A particle in a floor plan of 16 rectangles

· · A B C ·
· · D · E ·
· F G H I J
K L M N · ·
O · P · · ·

The columns are 4, 2, 1, 3, 4 and 1 wide, and the rows, from the top, 2, 1, 1, 1 and 1 high. Bound the lowest eigenvalue λ of the continuum −∇² in the lettered region, with ψ = 0 on its walls. Is the five-point finite-difference eigenvalue a bound here?

Bounds are rounded outwards (lower ones down, upper ones up). Gaps and percentages come from the printed bounds.

Enlarging the region lowers λ, so the enclosing 15×6 box gives λ ≥ π²(1/225 + 1/36) ≥ 0.3180. Rounding it into a disc of the same area 47 also lowers it (Faber–Krahn), so λ ≥ 2.4048²π/47 ≥ 0.3865. Along a wall-to-wall chord of length ℓ, the kinetic energy is at least π²/ℓ² per unit probability. Summed over the axis-parallel chords through a point, 1/ℓ² is 1/121 + 1/36 = 157/4356 in G; 1/100 + 1/36 = 17/450 in M; 1/64 + 1/36 = 25/576 in A; 1/121 + 1/16 = 137/1936 in I; 1/64 + 1/16 = 5/64 in C; 1/16 + 1/16 = 1/8 in E; and no less in B, D, F, H, J, K, L, N, O and P. So λ ≥ 157π²/4356 ≥ 0.3557.

The inscribed 4×4 rectangle CEI gives λ ≤ π²/8 ≤ 1.234. A better trial state mixes the normalized ground states of two rectangles, each extended by zero: u₁ on CEI (4×4, level 1.234) and u₂ on ABC (8×2, level 2.622). Where they overlap, (∫uᵢuⱼ, ∫∇uᵢ·∇uⱼ) is (0.360, 0.278) for u₁u₂. These are rounded to the safe side, and ψ = 10u₁ + u₂ has ∫ψ² ≥ 108.2 and ∫|∇ψ|² ≤ 131.582, so λ ≤ 1.217.

Hersch's method gives each shared edge its own number p, and adds p∫ψ² over that edge to the energy on one side and −p∫ψ² on the other, which changes nothing in total. Each rectangle then separates into intervals with these Robin coefficients at their ends (∞ at walls), and λ is at least the lowest rectangle's level. The table gives each interval's two coefficients and its ground state, with rounded constants and coordinates measured within the rectangle, and adds up the exact levels, each rounded down.

rectangle | x ends: ground state | y ends: ground state | level ≥
A | (∞, −1.21): sinh(0.811x) | (2.7, ∞): sin(1.34(2−y)) | −0.658 + 1.796 = 1.138
B | (1.21, −1.16): sinh(1.16x + 1.9) | (∞, ∞): sin(πy/2) | −1.346 + 2.467 = 1.121
C | (1.16, ∞): sin(0.657(4−x)) | (0.07, ∞): sin(0.828(2−y)) | 0.431 + 0.684 = 1.115
D | (∞, ∞): sin(πx) | (−2.62, −2.7): cosh(2.96y − 1.4) | 9.869 − 8.733 = 1.136
E | (∞, ∞): sin(πx/4) | (0.75, −0.07): cos(0.713y − 0.81) | 0.616 + 0.508 = 1.124
F | (∞, −1.17): sinh(1.15x) | (−0.01, ∞): sin(1.56(1−y)) | −1.315 + 2.447 = 1.132
G | (1.17, 1.21): cos(1.41x − 0.69) | (−1.07, 2.62): sinh(0.917(1−y) + 0.37) | 1.974 − 0.842 = 1.132
H | (−1.21, −1.67): cosh(1.67x − 0.92) | (0.86, ∞): sin(1.98(1−y)) | −2.792 + 3.922 = 1.130
I | (1.67, 2.97): sin(0.641(4−x) + 0.21) | (∞, −0.75): sin(0.845y) | 0.410 + 0.713 = 1.123
J | (−2.97, ∞): sinh(2.95(1−x)) | (∞, ∞): sin(πy) | −8.726 + 9.869 = 1.143
K | (∞, −1.65): sinh(1.65x) | (0.82, ∞): sin(1.97(1−y)) | −2.723 + 3.864 = 1.141
L | (1.65, −1.17): sinh(1.17x + 0.88) | (∞, 0.01): sin(1.58y) | −1.361 + 2.487 = 1.126
M | (1.17, −1.25): cosh(1.26x + 1.7) | (2.97, 1.07): sin(1.64y + 0.51) | −1.581 + 2.698 = 1.117
N | (1.25, ∞): sin(0.848(3−x)) | (∞, −0.86): sin(0.639y) | 0.719 + 0.408 = 1.127
O | (∞, ∞): sin(πx/4) | (∞, −0.82): sin(0.722y) | 0.616 + 0.520 = 1.136
P | (∞, ∞): sin(πx) | (∞, −2.97): sinh(2.95y) | 9.869 − 8.726 = 1.143

Hence λ ≥ 1.115, set by C. Subdividing tightens this. Each row below uses the optimal p on its grid for the lower bound, and Rayleigh–Ritz with piecewise biquadratic functions for the upper one. Graded parts grow as 1:3:5:… from both ends.

parts per side | numbers p | functions | lower | upper | gap/upper | time
1 | 18 | 36 | 1.120 | 1.192 | 6.0% | 7 ms
2 equal | 100 | 200 | 1.134 | 1.178 | 3.7% | 30 ms
4 equal | 456 | 912 | 1.150 | 1.171 | 1.8% | 70 ms
8 equal | 1936 | 3872 | 1.1592 | 1.1686 | 0.80% | 0.3 s
8 graded | 1936 | 3872 | 1.1637 | 1.1677 | 0.34% | 0.3 s
16 graded | 7968 | 15936 | 1.1662 | 1.1675 | 0.11% | 1.3 s

The certificate's 1.115 closes 93% of the gap between Faber–Krahn's 0.3865 and the upper bound 1.1675.

On a box, the five-point Laplacian always underestimates λ. On this region it gives, in floating point:

spacing | inner points | eigenvalue | verdict
1/2 | 136 | 1.1685 | too high
1/3 | 345 | 1.1707 | too high
1/4 | 648 | 1.1706 | too high
1/6 | 1536 | 1.1699 | too high
1/8 | 2800 | 1.1693 | too high
1/12 | 6456 | 1.1687 | too high
1/16 | 11616 | 1.1683 | too high

So it is not a lower bound here.